Bounds on the magnetization curve of the spin-1/2 Heisenberg antiferromagnet on a 1/6-depleted square lattice, J = (1, 1/2, 1/2, 1/4)

Spins 1/2 sit on an infinite square lattice with 1/6 of its sites removed. Its 2D cell has ten sites (A1, A2, B1, B2, C1 to C4, D1, D2), and C4(1,0) is C4 shifted by (1,0) cells. Each cell's 16 bonds form four symmetry classes:
class 1, J₁ = 1: A1–C3, A1–C4(1,0), A2–C1, A2–C2(−1,0) (making three-site paths)
class 2, J₂ = 1/2: B1–D1, B1–D2(1,−1), B2–D1(0,1), B2–D2 (making chains)
class 3, J₃ = 1/2: B1–C1, B1–C2, B2–C3, B2–C4 (making three-site paths)
class 4, J₄ = 1/4: A1–C1, A1–C2, A2–C3, A2–C4 (making three-site paths)
H = Σ J Sᵢ·Sⱼ − h Σ Sᶻᵢ counts each bond once, with ħ = 1. Bound the ground-state energy per site e at every h ≥ 0, and the field h* at which all spins become polarized.

Decimal bounds and ranges are rounded outwards (lower ends down, upper ends up). Gaps come from the rounded bounds.

Let c₁, c₂, c₃, c₄ be the mean of ⟨S·S⟩ over each class, and m that of ⟨Sᶻ⟩, which by site letter is m = (1/5)m(A) + (1/5)m(B) + (2/5)m(C) + (1/5)m(D). Then e = (2/5)c₁ + (1/5)c₂ + (1/5)c₃ + (1/10)c₄ − hm. A piece with total spin T has Tᶻ ≤ T, so any rising line under its levels, plotted against T, is an operator inequality in Tᶻ. Averaged over the piece's symmetry copies, it holds for these means in any state. S₁, S₂, … are a piece's spins as listed, and a sum of spins shares its letter with its quantum number.

The bond A1–C3 has levels −3/4, 1/4 at T = 0, 1, so c₁ ≥ max[−3/4, m(A) + m(C) − 3/4].
The bond B1–D1 likewise gives c₂ ≥ max[−3/4, m(B) + m(D) − 3/4].
The bond B1–C1 likewise gives c₃ ≥ max[−3/4, m(B) + m(C) − 3/4].
The bond A1–C1 likewise gives c₄ ≥ max[−3/4, m(A) + m(C) − 3/4].
(a) On the two-arm star {A1, C3, C4(1,0)}, K = S₂+S₃ and T = S₁+K give S₁·K = (1/2)T(T+1) − (1/2)K(K+1) − 3/8. Its lowest level for each T is −1, 1/2 at T = 1/2, 3/2, and Tᶻ averages to m(A) + 2m(C). So
  2c₁ ≥ max[−1, (3/2)m(A) + 3m(C) − 7/4].
(b) On the four-arm star {B1, C1, C2, D1, D2(1,−1)}, K = S₂+S₃+S₄+S₅ and T = S₁+K give S₁·K = (1/2)T(T+1) − (1/2)K(K+1) − 3/8. Its lowest level for each T is −1, −3/2, 1 at T = 1/2, 3/2, 5/2, and Tᶻ averages to m(B) + 2m(C) + 2m(D). So
  2c₂ + 2c₃ ≥ max[−3/2, (5/2)m(B) + 5m(C) + 5m(D) − 21/4].
(c) The four-arm star {A1, C1, C2, C3, C4(1,0)} has the levels of (b), and Tᶻ averages to m(A) + 4m(C). So
  2c₁ + 2c₄ ≥ max[−3/2, (5/2)m(A) + 10m(C) − 21/4].
(d) The two-arm star {B1, D1, D2(1,−1)} has the levels of (a), and Tᶻ averages to m(B) + 2m(D). So
  2c₂ ≥ max[−1, (3/2)m(B) + 3m(D) − 7/4].

Minimizing e under these, with c₁ ≤ 1/4, c₂ ≤ 1/4, c₃ ≤ 1/4, c₄ ≤ 1/4, |m(A)| ≤ 1/2, |m(B)| ≤ 1/2, |m(C)| ≤ 1/2 and |m(D)| ≤ 1/2, gives a broken line:
h | optimal c₁, c₂, c₃, c₄ | optimal m(A), m(B), m(C), m(D) | e ≥
0 to 21/16 | −1/2, −5/28, −4/7, −1/4 | 0, −1/14, 1/4, 1/2 | −3/8 − (13/70)h
21/16 to 7/4 | −3/8, −11/56, −31/56, −3/8 | 1/12, −2/21, 7/24, 1/2 | −27/80 − (3/14)h
7/4 to 17/8 | −3/8, 1/4, 1/24, −3/8 | 1/12, 1/2, 7/24, 1/2 | −31/240 − (1/3)h
above 17/8 | 1/4, 1/4, 1/4, 1/4 | 1/2, 1/2, 1/2, 1/2 | 9/40 − (1/2)h
As e is concave in h, and its slope is at least −1/2, only the corners need proof, each by a positive combination of the inequalities:
  h = 0: e = (3/10)c₁ + (1/5)(c₂ + c₃) + (1/10)(c₁ + c₄) ≥ −3/20 − 3/20 − 3/40 = −3/8
  h = 21/16: e = (3/80)(−m(D)) + (3/20)(c₁ − m(A) − m(C)) + (3/20)(c₃ − m(B) − m(C)) + (3/80)(4c₁ − 3m(A) − 6m(C)) + (1/20)(c₂ + c₃) + (1/10)(c₁ + c₄) + (3/80)(4c₂ − 3m(B) − 6m(D)) ≥ −3/160 − 9/80 − 9/80 − 21/160 − 3/80 − 3/40 − 21/160 = −99/160
  h = 7/4: e = (1/20)(−m(D)) + (3/20)(c₁ − m(A) − m(C)) + (1/5)(c₃ − m(B) − m(C)) + (1/20)(c₄ − m(A) − m(C)) + (1/20)(4c₁ − 3m(A) − 6m(C)) + (1/20)(c₁ + c₄) + (1/20)(4c₂ − 3m(B) − 6m(D)) ≥ −1/40 − 9/80 − 3/20 − 3/80 − 7/40 − 3/80 − 7/40 = −57/80
  h = 17/8: e = (1/40)(−m(B)) + (9/40)(−m(D)) + (1/10)(c₁ − m(A) − m(C)) + (1/5)(c₂ − m(B) − m(D)) + (1/5)(c₃ − m(B) − m(C)) + (1/10)(c₄ − m(A) − m(C)) + (3/40)(4c₁ − 3m(A) − 6m(C)) ≥ −1/80 − 9/80 − 3/40 − 3/20 − 3/20 − 3/40 − 21/80 = −67/80

Trial states give upper bounds. In the cone state the spins have azimuth 0° at A1, 0° at A2, 0° at B1, 0° at B2, 180° at C1, 180° at C2, 180° at C3, 180° at C4, 180° at D1, 180° at D2 in every cell, and one polar angle θ. So e ≤ −(9/40) sin²θ + (9/40) cos²θ − (1/2)h cos θ, which is least at cos θ = (5/9)h, up to 1.
State 1 has all spins up: c₁ = 1/4, c₂ = 1/4, c₃ = 1/4, c₄ = 1/4 and m = 1/2, so e ≤ 9/40 − (1/2)h.

The pieces are added one at a time below. Gaps are relative to 0.225, the size of the trial energy at h = 0. The last column is what the inequalities allow once e is at most the trial energy, before that is rounded.
h | e ≥ from bonds | with (a) | with (b) | with (c) | with (d) | e ≤ | gap | m over its saturated value
0 | −0.675 | −0.575 | −0.425 | −0.375 | −0.375 | −0.225 (cone) | 67% | ≤ 0.56
0.5 | −0.725 | −0.625 | −0.500 | −0.475 | −0.468 | −0.259 (cone) | 93% | ≤ 0.72
1 | −0.775 | −0.675 | −0.600 | −0.575 | −0.561 | −0.363 (cone) | 88% | ≤ 0.85
1.5 | −0.825 | −0.725 | −0.700 | −0.675 | −0.659 | −0.537 (cone) | 54% | 0.21 to 0.96
2 | −0.875 | −0.800 | −0.800 | −0.796 | −0.796 | −0.775 (state 1) | 9.3% | 0.50 to 1.00

Above h = 17/8 the lower bound equals the polarized state's energy, so h* ≤ 17/8. The cone is lower than that state up to h = 9/5. Small tilts εu, with u = 8, 8, 3, 3, −5, −5, −5, −5, −1, −1 on A1, A2, B1, B2, C1, C2, C3, C4, D1, D2, do better. As Σ(uᵢ − uⱼ)² is 676, 64, 256 and 676 by class, they change a cell's energy by ε²/2 times hΣSᵢuᵢ² − ΣJSᵢSⱼ(uᵢ − uⱼ)² = 124h − 1005/4, which is negative for h < 1005/496. So 2.026 ≤ h* ≤ 2.125.